A two-dimensional donor with mass ratio 5, odd in x and z: a moment bootstrap for the energy, and which identities to add

An electron moves in the xz plane at distance r from a charge 1 fixed at the origin, and at distance ρ from the z axis. Its mass is 5 along z and 1 across, so throughout, the z terms of ∇² and of products of gradients are divided by 5. E is the lowest level that is odd in x and z. In the crystal's effective atomic units
  H = −∇²/2 + V, with V = −1/r.
A large variational calculation gives E ≈ −0.158546 (computed), and the continuum for this symmetry starts at 0. The task is to prove a lower bound without a basis set.

The configurations are 0 ≤ ρ ≤ r. The lowest state is unique and has no nodes beyond those that its symmetry forces, so it is χ times a function of r and ρ², where χ = xz. As ∇²χ = 0, ∇²(χf) = χΔf, where Δf = ∇²f + 2∇χ·∇f/χ. Then, off the axis,
  |∇r|² = 1/5 + 4ρ²/(5r²), |∇ρ|² = 1, ∇r·∇ρ = ρ/r, Δr = 17/(5r) − 4ρ²/(5r³), Δρ = 2/ρ.

Let ψ be the lowest state, ⟨X⟩ the mean of X with weight |ψ|², and g = ∇ ln(ψ/χ). For any function f, ⟨f(H − E)⟩ = 0, which after integrating by parts reads
  ⟨f|g|²/2 + f(V − E) − Δf/4⟩ = 0.
For any vector field Y, integrating by parts gives
  ⟨Y·g + div Y/2⟩ = 0,
where div includes the weight |χ|², so that div(h∇v) = ∇h·∇v + hΔv. Here Y and ∇f must stay bounded near the charges, have no jumps, and grow at most like a power, so that no boundary term is left. The bootstrap keeps a few of these identities, forgets that they come from a wave function, and allows any probability distribution of the configuration and of g that satisfies them. The bound is the lowest energy of any allowed distribution. An identity that this distribution already satisfies can't improve it alone. One that it violates may not either, if other distributions tie with it. To prove a bound, add the identities with multipliers, so that f and Y become sums, and κ multiplies the virial theorem, ⟨|g|²/2 − V′/2⟩ = 0, where V′ is the derivative of V with respect to a dilation, which multiplies each term by its degree in length. Completing the square in g gives
  ⟨f(V − E) − κV′/2 − Δf/4 + div Y/2 − |Y|²/(2(f + κ))⟩ ≤ 0, provided that f ≥ 0 and f + κ ≥ 0.
So if the function in these brackets is nowhere negative with E₀ in place of E, then (E − E₀)⟨f⟩ ≥ 0, and E ≥ E₀. “Proved” means that this was verified rigorously for all configurations by Bernstein subdivision. Proved bounds are rounded down, and the gaps and their percentages come from the bounds and E as printed. Limits are for ε → 0⁺, and a vanishing probability can still add to a mean that is large there. The distributions are rounded, so they meet even the kept identities only to within about 3% of their terms.

Each round scans a list of 17 simple identities for single additions, taking each f with its matching Y. It also looks for groups, by adding all the identities up to some degree and, if they gain, dropping the least useful in turn. It sets aside additions that gain too little, are numerically doubtful, or would bring more than 6 new identities or 17 in all. Of the rest it keeps the one with the largest estimate of ln(old gap/new gap)/(n + 1), even if another has a better bound. Here n is the number of identities added, and the gap is to the computed E. Any other additions shown are picked afterwards, and only if their bounds are worse and don't nearly tie. The tests on the distributions also come afterwards, and play no part in the choice.

Start with (1) and (2):
  (1) f = 1: ⟨|g|²⟩/2 − ⟨1/r⟩ − E = 0.
  (2) Y = ∇r: ⟨∇r·g⟩ + 17⟨1/r⟩/10 − 2⟨ρ²/r³⟩/5 = 0.
With f = 1 and Y = 0.77∇r, E ≥ −0.297 is proved, which leaves a gap of 0.14 to the computed E.
The allowed distribution with the lowest energy is about this one (computed), which no wave function has:
  probability 1 at r = 2, ρ = 2 (perpendicular to the axis), with g = −0.77∇r
  probability 0.092ε at r = ε, ρ = ε (at the origin, perpendicular to the axis), with g = −0.77∇r

Round 1. Some of the candidate identities, tested on this distribution with E = −0.297:
  (3) Y = ρ∇ρ: ⟨ρ∇ρ·g⟩ + 3/2 = 0.
    Here the left side is −1.54 + 1.50 ≈ −0.04.
  (4) f = r: ⟨r|g|²⟩/2 − 17⟨1/r⟩/20 + ⟨ρ²/r³⟩/5 − 1 − E⟨r⟩ = 0.
    Here the left side is 0.59 − 0.50 + 0.12 − 1.00 + 0.59 ≈ −0.20.
  (5) Y = r∇r: ⟨r∇r·g⟩ + 9/5 = 0.
    Here the left side is −1.54 + 1.80 ≈ 0.26.
  (6) f = ρ²: ⟨ρ²|g|²⟩/2 − 3/2 − ⟨ρ²/r⟩ − E⟨ρ²⟩ = 0.
    Here the left side is 1.19 − 1.50 − 2.00 + 1.19 ≈ −1.12.
  (7) Y = ρ²∇r: ⟨ρ²∇r·g⟩ + 27⟨ρ²/r⟩/10 − 2⟨ρ⁴/r³⟩/5 = 0.
    Here the left side is −3.08 + 5.40 − 0.80 ≈ 1.52.
  (8) The virial theorem, from ⟨[H, G]⟩ = 0 for the generator G of dilations: ⟨|g|²⟩/2 − ⟨1/r⟩/2 = 0.
    Here the left side is 0.296 − 0.296 ≈ 0.000.
  (9) f = r²: ⟨r²|g|²⟩/2 − 9/5 − ⟨r⟩ − E⟨r²⟩ = 0.
    Here the left side is 1.19 − 1.80 − 2.00 + 1.19 ≈ −1.42.
  (10) Y = r²∇r: ⟨r²∇r·g⟩ + 19⟨r⟩/10 + 2⟨ρ²/r⟩/5 = 0.
    Here the left side is −3.08 + 3.80 + 0.80 ≈ 1.52.
Adding identities to those kept so far would give (computed):
  (3), (4) and (5): E ≥ −0.221
  (6) and (7): no gain (meaning under about 1% of what is left to gain)
  (8): no gain
  (9) and (10): no gain
Keep (3), (4) and (5). Leaving one of them out would give, for example (computed):
  (4) and (5) alone: no gain
  (3) and (4) alone: no gain
With f = 1 + 6.06r and Y = (4.6 + 9r)∇r − 5ρ∇ρ, E ≥ −0.222 is proved, which leaves a gap of 0.063.
The allowed distribution with the lowest energy is about this one (computed), which no wave function has:
  probability 1 at r = 1.12, ρ = 1.12 (perpendicular to the axis), with g = −1.89∇r + 0.719∇ρ
  probability ε at r = 1/ε, ρ = 0 (far away, along the axis), with g = −1.49∇r
  probability 0.3ε at r = 1/ε, ρ = 1/ε (far away, perpendicular to the axis), with g = −1.49∇r + 0.825∇ρ

Round 2. Some of the candidate identities, tested on this distribution with E = −0.222:
  (9) as above.
    Here the left side tends to +∞.
  (10) as above.
    Here the left side tends to −∞.
Adding identities to those kept so far would give (computed):
  (9) and (10): E ≥ −0.184
Keep (9) and (10). Leaving one of them out would give, for example (computed):
  (9) alone: E ≥ −0.194
With f = 1 + 1.15r + 0.24r² and Y = (1.353 + 3r + 0.14r²)∇r − 2.1ρ∇ρ, E ≥ −0.185 is proved, which leaves a gap of 0.026.
The allowed distribution with the lowest energy is about this one (computed), which no wave function has:
  probability 0.38 at r = 0.98, ρ = 0.98 (perpendicular to the axis), with g = −1.88∇r + 0.873∇ρ
  probability 0.37 at r = 4, ρ = 4 (perpendicular to the axis), with g = −1.65∇r + 0.89∇ρ
  probability 0.25 at r = 3.54, ρ = 0.21 (at 3° to the axis), with g = −1.7∇r + 0.055∇ρ

Round 3. Some of the candidate identities, tested on this distribution with E = −0.185:
  (11) Y = rρ∇ρ: ⟨rρ∇ρ·g⟩ + 3⟨r⟩/2 + ⟨ρ²/r⟩/2 = 0.
    Here the left side is −4.88 + 4.11 + 0.93 ≈ 0.16.
  (12) f = rρ²: ⟨rρ²|g|²⟩/2 − 3⟨r⟩/2 − 37⟨ρ²/r⟩/20 + ⟨ρ⁴/r³⟩/5 − ⟨ρ²⟩ − E⟨rρ²⟩ = 0.
    Here the left side is 7.03 − 4.11 − 3.43 + 0.37 − 6.30 + 4.45 ≈ −1.99.
  (13) Y = rρ²∇r: ⟨rρ²∇r·g⟩ + 14⟨ρ²⟩/5 = 0.
    Here the left side is −18.4 + 17.6 ≈ −0.8.
  (14) f = r³: ⟨r³|g|²⟩/2 − 57⟨r⟩/20 − 3⟨ρ²/r⟩/5 − ⟨r²⟩ − E⟨r³⟩ = 0.
    Here the left side is 10.2 − 7.8 − 1.1 − 9.4 + 6.5 ≈ −1.6.
  (15) Y = r³∇r: ⟨r³∇r·g⟩ + 2⟨r²⟩ + 4⟨ρ²⟩/5 = 0.
    Here the left side is −22.1 + 18.8 + 5.0 ≈ 1.7.
  (6) as above.
    Here the left side is 1.90 − 1.50 − 1.86 + 1.16 ≈ −0.30.
  (7) as above.
    Here the left side is −4.87 + 5.01 − 0.74 ≈ −0.60.
Adding identities to those kept so far would give (computed):
  (11): E ≥ −0.1802
  (12) and (13): no gain
  (14) and (15): no gain
  (6) and (7): E ≥ −0.1752
Keep (6) and (7). Leaving one of them out would give, for example (computed):
  (6) alone: E ≥ −0.1773
  (7) alone: no gain
With f = 1 + 0.84r + 0.233r² − 0.23ρ² and Y = (1.21 + 2r + 0.02r² − 0.02ρ²)∇r − 1.48ρ∇ρ, E ≥ −0.1756 is proved, which leaves a gap of 0.017.
One more round was tried, but did not end in a better proved bound.

With 9 identities, the gap is 12% of the first one, and 11% of the binding energy.